Completing the square for BeH₃⁶⁺ as a square

Nuclei 1–4, of charges 1, 4, 1, 1, are fixed in order around a square of side 0.8 about the origin of the xy plane, with 1 on the x axis. An electron in ℝ³, at distances r₁, …, r₄ from them, has H = −½Δ − 1/r₁ − 4/r₂ − 1/r₃ − 1/r₄ in atomic units. We bound its ground energy E from below by an inequality that holds point by point.

Bounds are rounded outwards (lower ones down, upper ones up), and the proved floor on W also leaves a small margin. Gaps, and the percentages of them closed, come from the printed numbers.

For any real vector field F, ‖∇ψ + Fψ‖² ≥ 0 shows that E is at least the infimum of W = V + ½div F − ½|F|², V being H's potential. With unit vectors uᵢ pointing away from the nuclei, div uᵢ = 2/rᵢ. So F = u₁ + 4u₂ + u₃ + u₄ cancels V exactly, but reaches |F| = 7 far away and proves only E ≥ −24.5.

The point group C₂v makes the sites within {1,3} equivalent. The distances are
site | to 1 | to 2 | to 3 | to 4
1 | 0 | 0.8 | 1.13 | 0.8
2 | 0.8 | 0 | 0.8 | 1.13
4 | 0.8 | 1.13 | 0.8 | 0

Keep those cusps but let F = Σ fᵢuᵢ weaken with tᵢ = rᵢ/(rᵢ + 0.8). Then V + ½div F = Σ [(fᵢ − Zᵢ)/rᵢ + ½uᵢ·∇fᵢ], Zᵢ being the charges. Tuning the coefficients, and then searching among round ones nearby, gives
f₁ = 1 − 6.6t₁ − 8.8t₁² − 1.1t₁t₂ + 0.6t₁t₃ + 6.6t₁t₄,
f₂ = 4 + 3.7t₂ + 2.6t₂² + 2.7t₂(t₁+t₃) − 6.5t₂t₄,
f₄ = 1 − 0.4t₄ + 4.6t₄² + 2.1t₄(t₁+t₃) + 2.6t₄t₂,
and the others by symmetry. Far away every t is 1, so Σ fᵢ = 2×(−8.3) + 9.2 + 12 = 4.6 and W = −10.58. At some nearer points, in floating point, with W from the two rounded columns before it:
point | all tᵢ | all fᵢ | V + ½div F | ½F² | W
centroid | 0.41 0.41 0.41 0.41 | −2.20 5.79 −2.20 2.79 | −7.115 | 4.499 | −11.614
midway 1–2 | 0.33 0.33 0.53 0.53 | −1.03 5.15 −3.18 3.48 | −5.760 | 5.171 | −10.931
midway 1–4 | 0.33 0.53 0.53 0.33 | −1.53 6.76 −3.98 2.44 | −7.337 | 3.449 | −10.786
0.8 beyond 1, seen from the centroid | 0.50 0.65 0.71 0.65 | −2.50 6.87 −5.33 5.42 | −3.075 | 6.349 | −9.424
0.8 beyond 2, seen from the centroid | 0.65 0.50 0.65 0.71 | −4.06 5.95 −4.06 5.86 | −1.839 | 9.284 | −11.123
At a nucleus W stays finite, but can depend on the direction of approach: −9.59 ± 1.76 at 1, −11.40 ± 0.16 at 2 and −10.24 ± 1.50 at 4. The lowest value that a search finds is −11.800, at the distances 0.73, 0.45, 1.2, 1.3 from the nuclei. Points prove nothing between them, so interval arithmetic covers space, up to symmetry, with about 300000 boxes, and proves W ≥ −11.81 in all of them and beyond. Hence E ≥ −11.81.

W is concave in the coefficients, so tuning them is a convex problem. The proved floors below come from unrounded coefficients, tuned with a penalty on their size and a margin far away to spare boxes; the last column is the optimum without those, on sample points and uncertified. If ten million boxes give no proof, the penalty is raised, and the table counts only the last try. Gaps are measured from the top of −11.460 ≤ E ≤ −11.424, which 15 Sturmian shells give in 6.1 s.
terms in fᵢ | coefficients | E ≥ | gap/(−E) | boxes | time | optimum
tᵢ | 3 | −15.7 | 37% | 2000 | 0.8 s | −15.6
up to tᵢ² | 6 | −13.1 | 15% | 30000 | 0.3 s | −12.9
up to tᵢ⁴ | 12 | −12.16 | 6.4% | 400000 | 1.0 s | −12.11
up to tᵢ², tᵢtⱼ | 13 | −11.69 | 2.3% | 1000000 | 4.4 s | −11.66
up to tᵢ³, tᵢtⱼ | 16 | −11.61 | 1.6% | 1000000 | 7.0 s | −11.59
up to tᵢ⁴, tᵢtⱼ, tᵢ²tⱼ, tᵢtⱼ² | 33 | −11.466 | 0.37% | 3000000 | 15 s | −11.461

From the optimum −12.9, two more powers of tᵢ close 54% of the gap, and the products tᵢtⱼ instead close 84%. Leaving out one product and its symmetric partners lowers the optimum −11.66 to −11.81 for t₁t₄ (0.8 apart) and −11.81 for t₂t₄ (1.13 apart), but widens the fourth row's optimal gap by under a fifth for t₁t₂ (0.8 apart) or t₁t₃ (1.13 apart).